Magnetization steps of spins 3/2 on a pair of 4-rings joined by one bond

All 8 sites have spin s = 3/2. H = Σ J Sᵢ·Sⱼ over 9 bonds:
J = 1 on 1–2, 1–4, 1–5, 2–3, 3–4, 5–6, 5–8, 6–7, 7–8
Bound the lowest energy E(S) of each total spin. With M the total Sᶻ, which M are provably the ground state's in H − hM?

Bounds on E(S) are rounded outwards (lower ones down, upper ones up), and the largest ε is rounded up. Gaps, steps and percentages come from the printed numbers.

The polarized state has E(12) = 9×2.25 = 20.25. A magnon Σ uᵢS⁻ᵢ lowers this by ε if εuᵢ = Σⱼ J sⱼ(uᵢ − uⱼ). Here Σⱼ J sⱼ is 4.5 on {1,5} and 3 on {2,3,4,6,7,8}, which leads to ε(ε − 3)³(ε − 6)(ε³ − 12ε² + 36ε − 27/2) = 0. The largest ε is the top root of ε³ − 12ε² + 36ε − 27/2, just under 7.3549. With each spin split into 2s spins 1/2, magnons are bosons whose hard cores and SᶻSᶻ repulsion (J > 0) only raise the energy, so E(12 − k) ≥ 20.25 − 7.3549k, and ε is the saturation field.

For S = 10, split H − 6.5M into solvable pieces, whose minima add up to a lower bound. S(A) sums the spins on the sites A, and a ⊗ b → c gives the sizes of two spins and of their sum. M′ is a piece's own M:
  S₁·S₅ − 3M′ is least at 3/2 ⊗ 3/2 → 2: −0.75 − 3×2 = −6.75
  S₂·S₃ − 3M′ is least at 3/2 ⊗ 3/2 → 2: −0.75 − 3×2 = −6.75; likewise S₃·S₄, S₆·S₇ and S₇·S₈
  S₁·S(2,4) − 3.5M′ is least at 3/2 ⊗ 3 → 5/2: −3.5 − 3.5×(5/2) = −12.25; likewise S₅·S(6,8)
The pieces' fields total 3.5 + 3 = 6.5 on 1, 2, 4, 5, 6, 8; 2×3 = 6 on 3, 7. The field missing on single spins costs at most 2×0.5×(3/2) = 1.5. The sum is −6.75 − 4×6.75 − 2×12.25 − 1.5 = −59.75, so at M = S, E(S) ≥ −59.75 + 6.5S.

A moment bound minimizes ⟨H⟩ requiring only ⟨O†O⟩ ≥ 0 for spin polynomials O of a given degree (at degree 3, scalars and vectors on connected sites), and that S² acts as S(S+1) in the moments used. From degree 2 it also uses two facts about a sector's lowest state: ⟨[H, Sᵢ·Sⱼ×Sₖ]⟩ = 0, and ⟨[O, [H, O]]⟩ ≥ 0 for O = Σ c Sᵢ·Sⱼ. At S = 10 the sizes are 10 (<0.1 s), 109 (0.1 s) and 275 (0.2 s) moments. Certified bounds on E(S), with the pieces retuned for each S:
S | multiplets | magnons ≥ | pieces ≥ | degree 1 ≥ | degree 2 ≥ | degree 3 ≥ | trial ≤
11 | 7 | 12.895 | 12.750 | 2.169 | 12.797 | 12.895 | 12.896
10 | 28 | 5.540 | 5.250 | −3.981 | 6.175 | 6.343 | 6.362
9 | 84 | −1.815 | −0.750 | −9.517 | 0.294 | 0.501 | 0.537
8 | 202 | −9.170 | −6.750 | −14.460 | −4.924 | −4.697 | −4.649
7 | 406 | −16.525 | −11.417 | −18.825 | −9.527 | −9.291 | −9.236
6 | 700 | −23.880 | −15.750 | −22.622 | −13.542 | −13.306 | −13.247
5 | 1044 | −31.235 | −18.750 | −25.857 | −16.981 | −16.755 | −16.695
4 | 1351 | −38.590 | −21.750 | −28.533 | −19.848 | −19.643 | −19.583
3 | 1505 | −45.945 | −23.750 | −30.653 | −22.140 | −21.969 | −21.913
2 | 1400 | −53.299 | −25.250 | −32.221 | −23.846 | −23.719 | −23.672
1 | 1000 | −60.654 | −25.750 | −33.247 | −24.943 | −24.871 | −24.844
0 | 364 | −68.009 | −26.250 | −33.751 | −25.439 | −25.408 | −25.405

Relative to the spectrum's width, about 20.25 + 25.405 = 45.655, the worst gaps to the trial energies are 93% for magnons (at S = 0), 5.5% for pieces (at S = 6), 23% for degree 1 (at S = 11), 0.65% for degree 2 (at S = 6) and 0.13% for degree 3 (at S = 4).

M = S is lowest wherever its trial energy − hS is below the lower bound − hS′ of every other spin S′. That proves these steps below saturation:
  M = 0 between h = 0 and −24.871 + 25.405 = 0.534
  M = 1 between h = −24.844 + 25.408 = 0.564 and −23.719 + 24.844 = 1.125
  M = 2 between h = −23.672 + 24.871 = 1.199 and −21.969 + 23.672 = 1.703
  M = 3 between h = −21.913 + 23.719 = 1.806 and −19.643 + 21.913 = 2.27
  M = 4 between h = −19.583 + 21.969 = 2.386 and −16.755 + 19.583 = 2.828
  M = 5 between h = −16.695 + 19.643 = 2.948 and −13.306 + 16.695 = 3.389
  M = 6 between h = −13.247 + 16.755 = 3.508 and −9.291 + 13.247 = 3.956
  M = 7 between h = −9.236 + 13.306 = 4.07 and −4.697 + 9.236 = 4.539
  M = 8 between h = −4.649 + 9.291 = 4.642 and 0.501 + 4.649 = 5.15
  M = 9 between h = 0.537 + 4.697 = 5.234 and 6.343 − 0.537 = 5.806
  M = 10 between h = 6.362 − 0.501 = 5.861 and 12.895 − 6.362 = 6.533
  M = 11 between h = 12.896 − 6.343 = 6.553 and 20.25 − 12.896 = 7.354
The widest of these, at 11/12 of the full M, spans 11% of the saturation field. The graph is bipartite, so Lieb–Mattis gives S = 0 at h = 0 without any numerics.